Casimir bounds for V₁₀ as a polyhedron of 10 triangles and 1 octagon

All 10 sites are V⁴⁺ (s = 1/2). H = Σ J Sᵢ·Sⱼ over 19 bonds (model values, cm⁻¹):
J = 200 on 1–2, 1–9, 1–10, 2–9, 4–5, 4–7, 5–6, 5–7, 6–7, 9–10
J = 100 on 2–3, 3–4, 3–7, 3–9, 6–8, 7–8, 7–9, 8–9, 8–10
Bound E₀, the lowest of its 1024 energies, by splitting H into solvable pieces.

Bounds are rounded outwards (lower ones down, upper ones up). Gaps, the slack and its shares come from the printed numbers.

If H is a sum of pieces, E₀ is at least the sum of their lowest eigenvalues. S(A) sums the spins on the sites A, so S(A)² = Σ s(s+1) + 2Σ Sᵢ·Sⱼ. Two such spins of sizes a and b, coupled to c (written a ⊗ b → c), have S(A)·S(B) = [c(c+1) − a(a+1) − b(b+1)]/2. Images are under the 4 symmetries generated by (1 5)(2 4)(6 10)(7 9) and (1 5)(2 6)(3 8)(4 10)(7 9).

Minimizing each bond, E₀ ≥ −10×200×(1/2)×(1/2 + 1) − 9×100×(1/2)×(1/2 + 1) = −2175. That would need S₇·S(3,4,5,6,8,9) = −6×0.75 = −4.5, below its minimum −2.

A star is a site with some of its neighbours. A linear program shares the couplings among stars:
  50 S₇·S(3,4,5,6,8,9) ≥ −50×(1/2)×(3 + 1) = −100; likewise S₉·S(1,2,3,7,8,10)
  50 S₇·S(3,4,5,6,8) ≥ −50×(1/2)×(5/2 + 1) = −87.5; likewise S₉·S(1,2,3,8,10)
  100 S₁·S(2,9,10) ≥ −100×(1/2)×(3/2 + 1) = −125; likewise S₅·S(4,6,7)
  100 S₂·S(1,3,9) ≥ −100×(1/2)×(3/2 + 1) = −125; likewise S₄·S(3,5,7), S₆·S(5,7,8) and S₁₀·S(1,8,9)
Pairs in several pieces get their full J: 2×100 = 200 on 1–2; 100 + 2×50 = 200 on 1–9, 2–9; 2×50 = 100 on 3–7, 7–9 (and pairs equivalent by symmetry). So E₀ ≥ −2×100 − 2×87.5 − 2×125 − 4×125 = −1125. No weights do better: ⟨Sᵢ·Sⱼ⟩ = −0.375 on 1–2, 1–10, 2–9, 4–5, 4–7, 5–6, 6–7, 9–10; −0.5 on 1–9, 2–3, 3–4, 5–7, 6–8, 8–10; −0.25 on 3–7, 3–9, 7–8, 7–9, 8–9 obeys all such inequalities at this energy. But it makes S(1,2,9)² = 2.25 + 2×(−2×0.375 − 0.5) = −0.25, below its minimum 0.75.

Adding triangles:
  100 S₁·S(2,10) ≥ −100×(1/2)×(1 + 1) = −100; likewise S₅·S(4,6)
  50 S(1,2,9)² ≥ 50×(1/2)×(3/2) = 37.5; likewise S(1,9,10)², S(4,5,7)² and S(5,6,7)²
  50 S(2,3,9)² ≥ 50×(1/2)×(3/2) = 37.5; likewise S(3,4,7)², S(6,7,8)² and S(8,9,10)²
  100 S₇·S₉ ≥ −100×(1/2)×(1/2 + 1) = −75
Pairs in several pieces get their full J: 2×100 = 200 on 1–2, 1–9, 2–9 (and pairs equivalent by symmetry). Subtract the squares' s(s+1) terms, 1200×0.75 = 900. So E₀ ≥ −2×100 + 4×37.5 + 4×37.5 − 75 − 900 = −875. Bicliques such as S(1,3)·S(2,9) gain nothing.

S(A)², S(B)² and S(A)·S(B) commute, so mixed pieces are solvable too, bonded or not:
  25 S₇·S(3,4,5,6,9) + 4 S(3,4,5,6,9)² is least at 1/2 ⊗ 3/2 → 1: 25×(−1.25) + 4×3.75 = −16.25 [4 images]
  25 S(1,2,3,9,10)² ≥ 25×(1/2)×(3/2) = 18.75; likewise S(1,2,8,9,10)², S(3…7)² and S(4…8)²
  42 S₂·S(1,3,9) + 8.5 S(1,3,9)² is least at 1/2 ⊗ 1/2 → 0: 42×(−0.75) + 8.5×0.75 = −25.125 [4 images]
  −16 S₇·S(1,2,10) + 2.5 S(1,2,10)² is least at 1/2 ⊗ 3/2 → 2: −16×0.75 + 2.5×3.75 = −2.625 [2 images]
  4 S(1,2,9)² ≥ 4×(1/2)×(3/2) = 3; likewise S(1,9,10)², S(4,5,7)² and S(5,6,7)²
  −58 S₃·S(1,10) + 14.5 S(1,10)² is least at 1/2 ⊗ 1 → 3/2: −58×0.5 + 14.5×2 = 0 [4 images]
  −17 S₁·S₃ ≥ −17×(1/2)×(1/2) = −4.25; likewise S₁·S₈, S₃·S₅ and S₅·S₈
  −121 S₂·S₁₀ ≥ −121×(1/2)×(1/2) = −30.25; likewise S₄·S₆
Pairs in several pieces get their full J: 2×50 + 42 + 29 + 3×8 + 5 = 200 on 1–2; 50 + 17 + 8 − 17 − 58 = 0 on 1–3; 2×8 − 16 = 0 on 1–7, 2–7; 2×50 + 2×25 + 2×17 + 2×8 = 200 on 1–9; 50 + 42 + 8 = 100 on 2–3; 50 + 8 − 58 = 0 on 2–8; 2×50 + 42 + 2×25 + 8 = 200 on 2–9; 2×50 + 2×8 + 5 − 121 = 0 on 2–10; 50 + 25 + 17 + 8 = 100 on 3–7; 4×25 = 100 on 7–9 (and pairs equivalent by symmetry). Subtract the squares' s(s+1) terms, 861×0.75 = 645.75. So E₀ ≥ −4×16.25 + 4×18.75 − 4×25.125 − 2×2.625 + 4×3 − 4×4.25 − 2×30.25 − 645.75 = −807.

Any state's mean energy bounds E₀ from above. A collinear state with 2, 5, 7, 10 down frustrates 1–9, 3–4, 3–9, 5–7, 6–8, 8–9 and gives −8×50 − 5×25 + 4×25 + 2×50 = −325. In a coupled state Sᵢ acts as gᵢS(A) (projection theorem), with g = 1 at first. Joining A to B adds the energy K times the product S(A)·S(B), where K = Σ J gᵢgⱼ over the bonds between them:
  Align S(1,9) to 1: g = 1/2, inner bonds 200×0.25 = 50.
  Align S(2,10) to 1: g = 1/2.
  Align S(4,6) to 1: g = 1/2.
  Align S(5,7) to 1: g = 1/2, inner bonds 200×0.25 = 50.
  S(4,6) with S(5,7), 1 ⊗ 1 → 0: product (0 − 2 − 2)/2 = −2, K = 4×200×(1/2)×(1/2) = 200, energy −400.
  S(1,9) with S(2,10), 1 ⊗ 1 → 0: product (0 − 2 − 2)/2 = −2, K = 4×200×(1/2)×(1/2) = 200, energy −400.
  S₃ with S₈, 1/2 ⊗ 1/2 → 0: product (0 − 0.75 − 0.75)/2 = −0.75, K = 0, energy 0.
So E₀ ≤ 2×50 − 2×400 = −700, with S = 0.

method | certified E₀ | relative gap to −727.85
19 bonds | ≥ −2175.00 | 199%
+ 160 stars | ≥ −1125.00 | 55%
+ 10 triangles | ≥ −875.00 | 20%
+ 11 bicliques | ≥ −875.00 | 20%
28 pieces as above | ≥ −807.00 | 11%
best mixed pieces found (0.4 s) | ≥ −791.76 | 8.8%
SDP, ⟨O†O⟩ ≥ 0 for O linear in the spins (16 moments, <0.1 s) | ≥ −1174.40 | 61%
SDP, O quadratic (194 moments, 0.2 s) | ≥ −746.54 | 2.6%
collinear | ≤ −325.00 | 55%
coupled | ≤ −700.00 | 3.8%
diagonalization (blocks ≤ 90, <0.1 s) | −727.86 to −727.85 | 0

Uncertified ⟨Sᵢ·Sⱼ⟩, averaged over images, in the ground state (coupled state in brackets): −0.472 (−0.500) on 1–2, 0.196 (0.250) on 1–9, −0.034 (0.000) on 2–3, −0.464 (−0.500) on 2–9, −0.086 (0.000) on 3–7, −0.090 (0.000) on 7–9. The last split's slack, −727.85 + 807 = 79.15, divides among its pieces by how far their means in that state (from unrounded correlations) exceed their minima:
piece | mean | minimum | share with images
42 S₂·S(1,3,9) + 8.5 S(1,3,9)² | −18.24 | −25.125 | 35%
25 S₇·S(3,4,5,6,9) + 4 S(3,4,5,6,9)² | −12.9 | −16.25 | 17%
−17 S₁·S₃ | −1.5 | −4.25 | 14%
−58 S₃·S(1,10) + 14.5 S(1,10)² | 2.6 | 0 | 13%
25 S(1,2,3,9,10)² | 20.85 | 18.75 | 11%
−16 S₇·S(1,2,10) + 2.5 S(1,2,10)² | 0.8 | −2.625 | 9%
−121 S₂·S₁₀ | −29.68 | −30.25 | 1%
4 S(1,2,9)² | 3.08 | 3 | <0.5%

Diagonalization finds S = 1 for the ground state, not the coupled state's 0. It puts other total spins, led by 0, above −724.92, so at least 2.93 cm⁻¹ higher.